Which solvable potential comes closest to a Green–Sellin–Zachor potential?

In the continuum in three dimensions, H = −½∇² + V(r) in atomic units, with V(r) = −(1 + 30/(1 + 1.5(e^(2r) − 1)))/r. With n radial nodes, bound the levels (n = 0, ℓ = 0), (n = 1, ℓ = 0), (n = 0, ℓ = 2) and (n = 1, ℓ = 1) by pointwise comparison with solvable potentials. Errors, in brackets, are relative to the binding energy.

Bounds are rounded outwards (lower ones down, upper ones up). Errors and the gap come from the printed numbers.

Let U be V plus the centrifugal term. If U − W ≥ c everywhere, min–max puts each level above c plus W's level, and U − W ≤ c puts it below. Each c is proved in interval arithmetic, for rounded parameters. Only some of the forms tried are listed. On each side the last is the best, leaving aside any that barely improves on a simpler one. Errors are measured from the middle of the node count's interval.

For n = 0, ℓ = 0, U = −(1 + 30/(1 + 1.5(e^(2r) − 1)))/r, and a validated node count gives −398.342 < E < −398.341.
- The Coulomb form, W = ½[s(s − 1)/r² − b/r], has the level ½[−b²/(2n + 2s)²]. With s = 1 and b = 62: W = −31/r and U − W ≥ 0, tightest at r = ∞. Adding ½[−(62/2)²] ≈ −480.5 gives E ≥ −481 (21%).
- Kratzer, with s = 0.96 and b = 56.8: W = −0.0192/r² − 28.4/r and U − W ≥ −0.7, tightest at r ≈ 0.015 and ∞. Adding ½[−(56.8/1.92)²] ≈ −437.6 gives E ≥ −439 (10%).
- The Eckart form, W = ½[s(s − 1)α²/sinh²(αr) − bα coth(αr)], has the level ½[−b²/(2n + 2s)² − α²(n + s)²] if b > 2α(n + s)². With α = 3.8, s = 1 and b = 62: W = −117.8 coth(3.8r) and U − W ≥ 89.19, tightest at r ≈ 0.056. Adding ½[−(62/2)² − 3.8²] ≈ −487.720 gives E ≥ −398.53 (0.047%).
- Coulomb, with s = 1 and b = 61.7: W = −30.85/r and U − W ≤ 79.89, tightest at r ≈ 0.031. Adding ½[−(61.7/2)²] ≈ −475.86 gives E ≤ −395.9 (0.61%).
- Eckart, with α = 2.7, s = 1 and b = 61.8: W = −83.43 coth(2.7r) and U − W ≤ 83.86, tightest at r ≈ 0.034. Adding ½[−(61.8/2)² − 2.7²] ≈ −481.05 gives E ≤ −397.1 (0.31%).
- From above, the search found no gain from moving s away from 1 in the Coulomb form.
The gap is 0.36%. This is how far the two best curves lie from U:
r | 0.0092 | 0.022 | 0.043 | 0.077 | 0.12
probability inside r | 2% | 16% | 49% | 85% | 98%
Eckart, below | 0.55 | 0.28 | 0.04 | 0.09 | 0.77
Eckart, above | 5.67 | 0.56 | 0.13 | 1.54 | 3.44

For n = 1, ℓ = 0, U = −(1 + 30/(1 + 1.5(e^(2r) − 1)))/r, and a validated node count gives −55.648 < E < −55.647.
- Eckart, with α = 3, s = 0.99 and b = 61.2: W = −0.04455/sinh²(3r) − 91.8 coth(3r) and U − W ≥ 79.711, tightest at r ≈ 0.029 and 0.21. Adding ½[−(61.2/3.98)² − 5.97²] ≈ −136.045 gives E ≥ −56.34 (1.2%).
- Coulomb, with s = 1 and b = 57.6: W = −28.8/r and U − W ≤ 54.25, tightest at r ≈ 0.14. Adding ½[−(57.6/4)²] ≈ −103.68 gives E ≤ −49.4 (11%).
- Eckart, with α = 2.4, s = 1 and b = 60.4: W = −72.48 coth(2.4r) and U − W ≤ 72.61, tightest at r ≈ 0.11 and ∞. Adding ½[−(60.4/4)² − 4.8²] ≈ −125.53 gives E ≤ −52.9 (4.9%).

For n = 0, ℓ = 2, U = −(1 + 30/(1 + 1.5(e^(2r) − 1)))/r + 3/r², and a validated node count gives −3.272 < E < −3.271.
- Eckart, with α = 2.2, s = 2.83 and b = 49.2: W = 12.532938/sinh²(2.2r) − 54.12 coth(2.2r) and U − W ≥ 53.787, tightest at r ≈ 0.22 and 0.59. Adding ½[−(49.2/5.66)² − 6.226²] ≈ −57.162 gives E ≥ −3.38 (3.3%).
- Eckart, with α = 2.3, s = 3 and b = 56.1: W = 15.87/sinh²(2.3r) − 64.515 coth(2.3r) and U − W ≤ 64.6, tightest at r ≈ 0.31 and 1.8. Adding ½[−(56.1/6)² − 6.9²] ≈ −67.516 gives E ≤ −2.91 (11%).

For n = 1, ℓ = 1, U = −(1 + 30/(1 + 1.5(e^(2r) − 1)))/r + 1/r², and a validated node count gives −6.373 < E < −6.372.
- Eckart, with α = 2.3, s = 1.94 and b = 56.5: W = 4.823422/sinh²(2.3r) − 64.975 coth(2.3r) and U − W ≥ 62.279, tightest at r ≈ 0.54. Adding ½[−(56.5/5.88)² − 6.762²] ≈ −69.027 gives E ≥ −6.75 (5.9%).
- Eckart, with α = 2, s = 2 and b = 54.4: W = 4/sinh²(2r) − 54.4 coth(2r) and U − W ≤ 54.429, tightest at r ≈ 0.31 and ∞. Adding ½[−(54.4/6)² − 6²] ≈ −59.102 gives E ≤ −4.67 (27%).

By these comparisons, the step from (n = 1, ℓ = 1) up to (n = 0, ℓ = 2) is between 1.2 and 3.9, which proves their order.